Searching for the best lower bound from a fixed number of operators: 4 electrons in 5 orbitals of vinylborane with its H4–C1–C2–B dihedral at 65°

Vinylborane (C₂H₅B, SMILES C=CB, with its heavy atoms numbered from the left), turned about its C1–C2 bond so that the dihedral H4–C1–C2–B is 65° (from 0°). Bond lengths in Å: C1–C2 1.33; B–H8 1.17. We keep 4 electrons in 5 delocalized RHF/6-31G* orbitals, named by their main parts, and freeze the other 18. Filled in the mean field: 1 = σ(B–H8), 2 = π(C1–C2). Empty: 3 = p(B) − π*(C1–C2), 4 = p(B) + π*(C1–C2), 5 = σ*(B–H8).

Let a_p and b_p remove an up and a down electron from orbital p, and E_pq = a_p†a_q + b_p†b_q. Then H = Σ h_pq E_pq + ½ Σ (pq|rs) (E_pq E_rs − δ_qr E_ps) is defined by these rounded integrals, with h_pq = h_qp and (pq|rs) = (qp|rs) = (rs|pq). Any others are set to zero. That can drop small repulsion integrals, apart from their mean field, which we add to h. With that and the rounding, this H is only a model of the active space. Energies are in millihartree.
h11 = −1624, h22 = −1226, h33 = −1067, h44 = −946, h55 = −786, h12 = 6, h13 = −3, h14 = −7, h15 = −8, h23 = −104, h24 = 41, h34 = −82, h35 = −15, h45 = −6
(11|11) = 640, (11|22) = 218, (11|33) = 294, (11|44) = 294, (11|55) = 594, (22|22) = 421, (22|33) = 345, (22|44) = 388, (22|55) = 234, (33|33) = 372, (33|44) = 357, (33|55) = 308, (44|44) = 410, (44|55) = 309, (55|55) = 600
(12|12) = 3, (13|13) = 18, (14|14) = 15, (15|15) = 138, (23|23) = 81, (24|24) = 83, (25|25) = 3, (34|34) = 108, (35|35) = 16, (45|45) = 13
(11|12) = −13, (11|13) = −10, (11|14) = 7, (11|15) = −53, (11|23) = 66, (11|24) = 8, (11|34) = 101, (11|35) = 15, (11|45) = 2, (22|12) = 7, (22|13) = 6, (22|14) = −2, (22|15) = 31, (22|23) = −22, (22|24) = −52, (22|25) = 3, (22|34) = −73, (22|35) = −5, (22|45) = 2, (33|12) = 2, (33|13) = 6, (33|14) = 4, (33|15) = 48, (33|23) = −15, (33|24) = 19, (33|34) = −9, (33|35) = −4, (33|45) = 4, (44|12) = 5, (44|13) = 7, (44|15) = 48, (44|23) = 20, (44|24) = −53, (44|34) = −16, (44|35) = −2, (55|12) = −12, (55|13) = −10, (55|14) = 5, (55|15) = −50, (55|23) = 67, (55|24) = 8, (55|25) = −3, (55|34) = 101, (55|35) = 11
(12|13) = 6, (12|14) = 5, (12|15) = 3, (12|24) = −4, (12|25) = 2, (12|34) = −4, (12|35) = 4, (12|45) = 4, (13|14) = 16, (13|15) = 9, (13|23) = 2, (13|24) = −2, (13|25) = 5, (13|35) = 13, (13|45) = 13, (14|15) = 2, (14|23) = 2, (14|24) = 3, (14|25) = 4, (14|34) = 6, (14|35) = 13, (14|45) = 12, (15|23) = 14, (15|24) = 3, (15|25) = −6, (15|34) = 22, (15|35) = −7, (23|24) = −40, (23|25) = −4, (23|34) = 71, (23|35) = 6, (23|45) = −2, (24|34) = 12, (24|35) = −3, (24|45) = 2, (25|34) = −6, (25|35) = 5, (25|45) = 5, (34|35) = 6, (35|45) = 13

E₀ is the lowest energy of this finite-basis H for 4 electrons with total spin 0. ⟨H⟩ is linear in the moments γ_pq = ⟨E_pq⟩ and Γ(pq|rs) = ⟨E_pq E_rs⟩ − δ_qr γ_ps, the spin-free one- and two-electron reduced density matrices (RDMs). As H is real, we can take the state to be real, with γ_pq = γ_qp and Γ(pq|rs) = Γ(rs|pq) = Γ(qp|sr). Minimizing ⟨H⟩ over all values of the moments that meet a chosen set of necessary conditions is a semidefinite program, and gives a lower bound (the variational 2-RDM method, or bootstrap).

Our operators are the excitations E_pq, the triplet excitations M_pq = √6 b_p†a_q, the singlet pairs S_pq = b_q a_p + b_p a_q, the triplet pairs T_pq = √6 a_q a_p, the hole pairs S† and T†, and c_p = √2 a_p and c†. The square roots only clear fractions. Averaging a state over all directions of its spin leaves γ and Γ unchanged, so we always do so, for trial states too. Then γ and Γ determine the averages of our operators' products. Normal ordering gives
⟨E_pq†E_rs⟩ = δ_pr γ_qs + Γ(qp|rs)
⟨S_pq†S_rs⟩ = Γ(pr|qs) + Γ(ps|qr)
For holes, add 2δ_pq w_rs + 2δ_rs w_pq − δ_ps w_rq − δ_rq w_ps to each Γ(pq|rs), where w = δ − γ.

The N-representability conditions that we impose are:
- Sum rules, two for the number of electrons and one for the total spin: Σ γ_pp = 4, Σ_r Γ(pq|rr) = 3γ_pq and Σ_r Γ(pr|rq) = 0.
- Box bounds: 0 ≤ γ_pp ≤ 2, 0 ≤ Γ(pp|qq) ≤ 4, and any other γ is within ±1 and Γ within ±2.
- ⟨A†A⟩ ≥ 0 for each single operator A above.
- The square O†O has ⟨O†O⟩ ≥ 0 for every real combination O of the operators in a chosen basis, so that their moment matrix ⟨A†B⟩ is positive semidefinite. It has a block for each type of operator, and the constant 1 counts as type E. Complete blocks give the P (S, T), Q (S†, T†) and G (E, M) conditions.

This H is small enough to diagonalize, so we do that first. To make a trial state, we take the main kets of the exact lowest state, and optimize and round their amplitudes. This trial state, which we don't normalize, gives an upper bound. In its kets, pq creates the singlet pair a_p†b_q† + a_q†b_p†, and pp creates a_p†b_p†.
ψ = 500|11 22⟩ − 77|11 33⟩ − 47|11 44⟩ + 42|11 34⟩ − 40|22 55⟩ − 14|11 23⟩ − 9|22 33⟩ − 7|22 34⟩ + 6|11 24⟩ + 6|33 55⟩ − 5|15 23⟩ − 5|22 44⟩ − 4|22 35⟩ + 4|44 55⟩ − 3|13 25⟩ + 3|33 44⟩ − 3|34 55⟩ + 2|11 35⟩ + 2|12 44⟩ − 2|12 55⟩ + 2|13 24⟩ + |12 45⟩
Its energy is U ≈ −3812.684, and its correlation energy, counted from its first ket, is 40. The orbitals hold 1.99, 1.91, 0.06, 0.03 and 0.01 electrons. By the gap we mean U minus the lower bound, and by a gain or loss a rise or fall of the lower bound. We also solve with complete blocks beforehand, and use that bound and E₀ to judge our progress and decide when to stop.

We start with the operators that act on a single orbital:
Complete blocks: c, c†
Block E: 1, E11, E22, E33, E44, E55
Block M: M11, M22, M33, M44, M55
Block S: S11, S22, S33, S44, S55
Block S†: S11†, S22†, S33†, S44†, S55†
The bound is then −10392.

We may add 10 operators, and want the smallest gap. We first choose them greedily. At each step we look for single operators or small groups that would rule out the current minimizer, and shortlist them, mainly by cheap estimates that use ψ. We try each candidate by solving again, and keep the one that raises the bound most per operator. Those that we show or work through are picked afterwards: the winner, and a sample that favours large gains and violations. Choices are made before rounding, and ties or very near ties are broken arbitrarily. Gains, losses and computed bounds follow from the rounded gaps, so a very small gain or loss shows as zero. Moments, matrix entries, weights and other diagnostics are each rounded from unrounded values, so they can disagree in the last digits, or show as zero when small. Numbers are computed in floating point unless they are called proved. Proved bounds are rounded outwards, and the windows between them come from the printed numbers. By the minimizer we mean the optimal moments, taken near their analytic centre if they aren't unique.

The dual solution is a certificate: it writes ⟨H⟩ as the bound plus nonnegative terms, such as weighted squares. A term's slack is its value in ψ, so the slacks add up to the gap and show where the bound, or ψ, falls short. In a tight certificate, an operator's square can therefore have a large weight only if the operator nearly annihilates ψ. A certificate's split into squares isn't unique, so squares that we quote in different places can come from different splits.

Step 1. The gap is 6579. We try 52 candidates, and show 12.
(a) The minimizer has Γ(22|34) = 2 (0.00 in ψ; coefficient −146 in ⟨H⟩, counting every term with this moment), Γ(11|34) = −2 (−0.08 in ψ; coefficient 202 in ⟨H⟩), γ11 = 1.91, γ22 = 1.89, γ44 = 0.07, Γ(11|11) = 1.89, Γ(11|22) = 3.76, Γ(22|22) = 1.89 and Γ(34|43) = −0.03. For O = E34 + 0.7 E11 − 0.7 E22,
⟨O†O⟩ = [γ44 + Γ(34|43)] + 0.49[γ11 + Γ(11|11)] + 0.49[γ22 + Γ(22|22)] + 1.4Γ(11|34) − 1.4Γ(22|34) − 0.98Γ(11|22) = 0.04 + 1.86 + 1.85 − 2.80 − 2.80 − 3.68 = −5.53, against 0.03 in ψ.
Adding E34 would constrain Γ(34|55), Γ(11|34), Γ(22|34) and Γ(34|44), whose box-bound terms have slack 492 + 472 + 204 + 28 = 1196. It gains 1175.
(b) The minimizer has Γ(13|44) = −2 (0.00 in ψ; coefficient 14 in ⟨H⟩), Γ(13|55) = 2 (0.00 in ψ; coefficient −20 in ⟨H⟩), γ33 = 0.07, γ55 = 0.06, Γ(13|31) = 0.01, Γ(44|44) = 0.06, Γ(44|55) = 0.01 and Γ(55|55) = 0.06. For O = E13 + 0.7 E44 − 0.7 E55,
⟨O†O⟩ = [γ33 + Γ(13|31)] + 0.49[γ44 + Γ(44|44)] + 0.49[γ55 + Γ(55|55)] + 1.4Γ(13|44) − 1.4Γ(13|55) − 0.98Γ(44|55) = 0.08 + 0.06 + 0.06 − 2.80 − 2.80 − 0.01 = −5.41, against 0.04 in ψ.
Adding E13 would constrain Γ(13|55) and Γ(11|13), whose box-bound terms have slack 64 + 64 = 128. It gains 135.
Gains from other candidates: E12, E24 and E34 → 1981; E15 → 884; M15 → 874; M34 → 791; M53 → 137; S15 → 817; S24 → 814; S12†, S13† and S15† → 1334; S15† → 840; S23† → 523.
We keep E34, which moves an electron from p(B) + π*(C1–C2) to p(B) − π*(C1–C2). Since E34 takes an electron from the nearly empty p(B) + π*(C1–C2), it nearly annihilates ψ, and its square averages to only 0.045 there. The new certificate has E34 in the square of E22 − 0.79 E34 + 0.75 E44 − 2.03 + …, with weight 221.

Step 2. The gap is 5404. We try 52 candidates, and show 11.
Terms with most slack, taking at most one from each block: 172(2 − Γ(11|15)) has 344; 166(2 − Γ(15|55)) has 332.
(a) The minimizer has Γ(22|23) = 2 (−0.05 in ψ; coefficient −44 in ⟨H⟩) and Γ(11|23) = −2 (−0.09 in ψ; coefficient 132 in ⟨H⟩). For A = E23, B = E11 and C = E22,
⟨A†A⟩ = γ33 + Γ(23|32) = 0.04
⟨A†B⟩ = Γ(11|23) = −2, ⟨B†B⟩ = γ11 + Γ(11|11) = 3.82
⟨A†C⟩ = γ23 + Γ(22|23) = 2.39, ⟨B†C⟩ = Γ(11|22) = 3.42, ⟨C†C⟩ = γ22 + Γ(22|22) = 3.47
So O = A + 0.7B − 0.7C has ⟨O†O⟩ = −5.9, against 0.18 in ψ.
Adding E23 would constrain Γ(23|43), Γ(22|23), Γ(23|55), Γ(11|23) and Γ(23|33), whose box-bound terms have slack 284 + 193 + 188 + 176 + 159 = 1000. It gains 1023.
(b) The minimizer has Γ(22|24) = 2 (0.02 in ψ; coefficient −104 in ⟨H⟩), γ22 = 1.75, γ24 = −0.54, γ44 = 0.17, Γ(22|22) = 1.72, Γ(22|44) = 0 and Γ(24|42) = 0. For O = S22† − S24†,
⟨O†O⟩ = [4 − 4γ22 + 2Γ(22|22)] + [2 − γ22 − γ44 + Γ(22|44) + Γ(24|42)] − 2[2Γ(22|24) − 2γ24] = 0.44 + 0.08 − 10.16 = −9.64, against 0.2 in ψ.
Adding S24† would constrain Γ(23|43), Γ(24|44), Γ(22|24), Γ(25|45) and Γ(12|14), whose box-bound terms have slack 284 + 264 + 257 + 20 + 20 = 845. It gains 743.
Gains from other candidates: E14 → 81; E32 → 977; E35 → 164; M12 → 132; M15 → 878; M24 → 781; S12 → 83; S24 → 799; S15† → 841.
We keep E23, which moves an electron from p(B) − π*(C1–C2) to π(C1–C2). Since E23 takes an electron from the nearly empty p(B) − π*(C1–C2), it nearly annihilates ψ, and its square averages to only 0.062 there. The new certificate has E23 in the square of E23 − 0.88 E22 + 0.65 E34 + 1.79 + …, with weight 108, and its cross terms with E23 supply all of the coefficient 142 of Γ(23|43) in ⟨H⟩.

In tables, O combines the new operators, and perhaps some already in the basis, so that its square has a negative average at the minimizer.

Steps 3 to 10, showing only what we keep:
step | gap | add | O | ⟨O†O⟩ | in ψ | gain
3 | 4381 | E15 | E15 + E23 | −3.9 | 0.09 | 1030
4 | 3351 | E24 | E24 + 0.7 E15 − 0.7 E23 | −5.5 | 0.12 | 842
5 | 2509 | E32 | E32 + 0.9 E15 + 0.9 E34 | −5.8 | 1.9 | 394
6 | 2115 | E35 | E35 + 0.7 E23 + 0.7 E34 | −5.6 | 0.06 | 239
7 | 1876 | E43 | E43 + 0.7 E15 + 0.7 E35 | −5.5 | 0.09 | 247
8 | 1629 | E13 | E13 + 0.7 E15 + 0.7 E35 | −5.6 | 0.02 | 241
9 | 1388 | E21 | E21 − 0.6 E11 + 0.6 E22 + 0.6 E44 | −6.9 | 0.14 | 268
10 | 1120 | E14 | E14 + 0.7 E13 + 0.7 E35 | −5.8 | 0.01 | 233

With 10 operators added, the bound is −4700 and the gap is 887.

Later choices can make earlier ones redundant, so we next try swaps. We take out each of the added operators in turn, try up to 20 likely others in its place, and list the best of them. For up to seven rounds we make the best swap, unless it gains very little. After the first round, a table may show only the best swap and a random sample of the others.

Swap 1. The gap is 887.
Slack in each block or other part of the certificate, leaving out any that rounds to zero: box bounds 839, single operators 1, E 29, M 1, S 15, S† 1, c 1.
Terms with most slack: 32(2 + Γ(13|14)) has 63; 26(2 + Γ(35|45)) has 52.
The off-diagonal moments that lower the minimizer's energy most, relative to ψ, are Γ(11|34) = −0.42 (−0.08 in ψ; coefficient 202 in ⟨H⟩), Γ(13|14) = −2 (−0.03 in ψ; coefficient 32 in ⟨H⟩) and Γ(35|45) = −2 (0.00 in ψ; coefficient 26 in ⟨H⟩).
take out | gap without it | put in | gap then
E13 | 1199 | E31 | 945
E14 | 1120 | E41 | 906
E15 | 2147 | E51 | 1062
E21 | 1152 | E12 | 938
E23 | 1398 | E45 | 1040
E24 | 1971 | E42 | 1122
E32 | 1160 | S34 | 901
E34 | 1167 | E45 | 965
E35 | 1261 | E53 | 922
E43 | 1181 | E51 | 1008
These swaps would gain very little, if anything, so we stop.

A greedy search favours the blocks that it has already opened. So for each block that lacks more than 5 operators at the start, we also try filling it first, and using the others only once it stops gaining. In both stages we undo any last steps that gain little per operator. These are the operators picked, with the gap after each:
Block E first: we end with the same operators as the greedy search.
Block M first: M15 → 5705; M34 → 4834; M23 → 4020; M24 → 3038; M13 → 2745; M43 → 2485; M32 → 2202; M35 → 1950; M14 → 1712; M45 → 1322.
Block S first: S15 → 5762; S24 → 4916; S23 → 4039; S34 → 2968; S35 → 2754; S13 → 2503; S14 → 2230; S45 → 1911; S12 → 1746; S25 → 1405.
Block S† first: S15† → 5739; S24† → 4972; S23† → 4193; S34† → 3390; S13† → 3194; S35† → 2977; S14† → 2700; S45† → 2206; S12† → 2008; S25† → 1714.
Block T first: we find no operator or small group in it that is worth adding.
Block T† first: we find no operator or small group in it that is worth adding.
We also try a beam search, with a tighter shortlist. It extends each basis by only its most promising candidates, and keeps the best four such bases of each size, counting those with equal gaps as one. It ends with the same operators as the greedy search.

We can also work downwards, by completing blocks and then repeatedly dropping the new operators that the certificate needs least, until few enough are left:
blocks completed | new operators | gap with them all | left after pruning | gap
E | 20 | 12.35 | E13, E15, E23, E24, E32, E34, E41, E42, E43, E51 | 1413
M | 20 | 227.1 | M12, M13, M14, M15, M23, M24, M25, M34, M35, M45 | 1379
all | 80 | 1.040 | E12, E15, E31, E32, E34, E51, E53, S23, S24, S34 | 1125

The greedy choice is still the best that we kept, with a gap of 887.

Completing every block, which gives all of P, Q and G, would leave a gap of 1.040. Adding the T1 and T2 conditions as well, ⟨O†O + OO†⟩ ≥ 0 for every cubic O, would leave 0.145.

The sum-of-squares certificate for the conditions that we chose, rounded to rational numbers and verified in exact arithmetic, proves E₀ ≥ −4701. These are some of its main squares:
weight | operator | slack
280 | E22 + 0.86 E44 + 0.73 E33 − 2.11 + … | 2
234 | S55 + 0.13 S11 + … | 2
209 | M44 + 0.86 M22 + 0.84 M33 + 0.66 M11 | 0.4
169 | E15 + 0.31 E34 + 0.29 E43 + 0.26 E23 + … | 5
162 | E24 − 0.49 E23 + 0.32 E33 − 0.27 E32 + … | 12
56 | S44 + 0.37 S22 + 0.2 S33 + 0.04 S11 | 13
The sum E22 + E33 + E44 counts the electrons in π(C1–C2), p(B) − π*(C1–C2) and p(B) + π*(C1–C2) together, and that number fluctuates much less than its parts: its variance is 0.0035 in ψ, against 0.17 for E22 alone.
To see why S55 and S11 go together, note that S55|22 55⟩ = S11|11 22⟩. These kets have amplitudes −40 and 500 in ψ, so they cancel in S55 + 0.08 S11. Its square averages to 0.00017 in ψ, against 0.025 for S55 alone.
The sum M33 + M44 is √6 times the spin-lowering operator of p(B) − π*(C1–C2) and p(B) + π*(C1–C2) together, whose spins largely cancel: its square averages to 0.0070 in ψ, against 0.042 for M44 alone.

With the trial state, we have proved −4701 ≤ E₀ ≤ −3812, a window of 889, or 22 times ψ's correlation energy. Our earlier diagonalization gave E₀ ≈ −3813, so the lower bound is off by 888 and the upper by 1.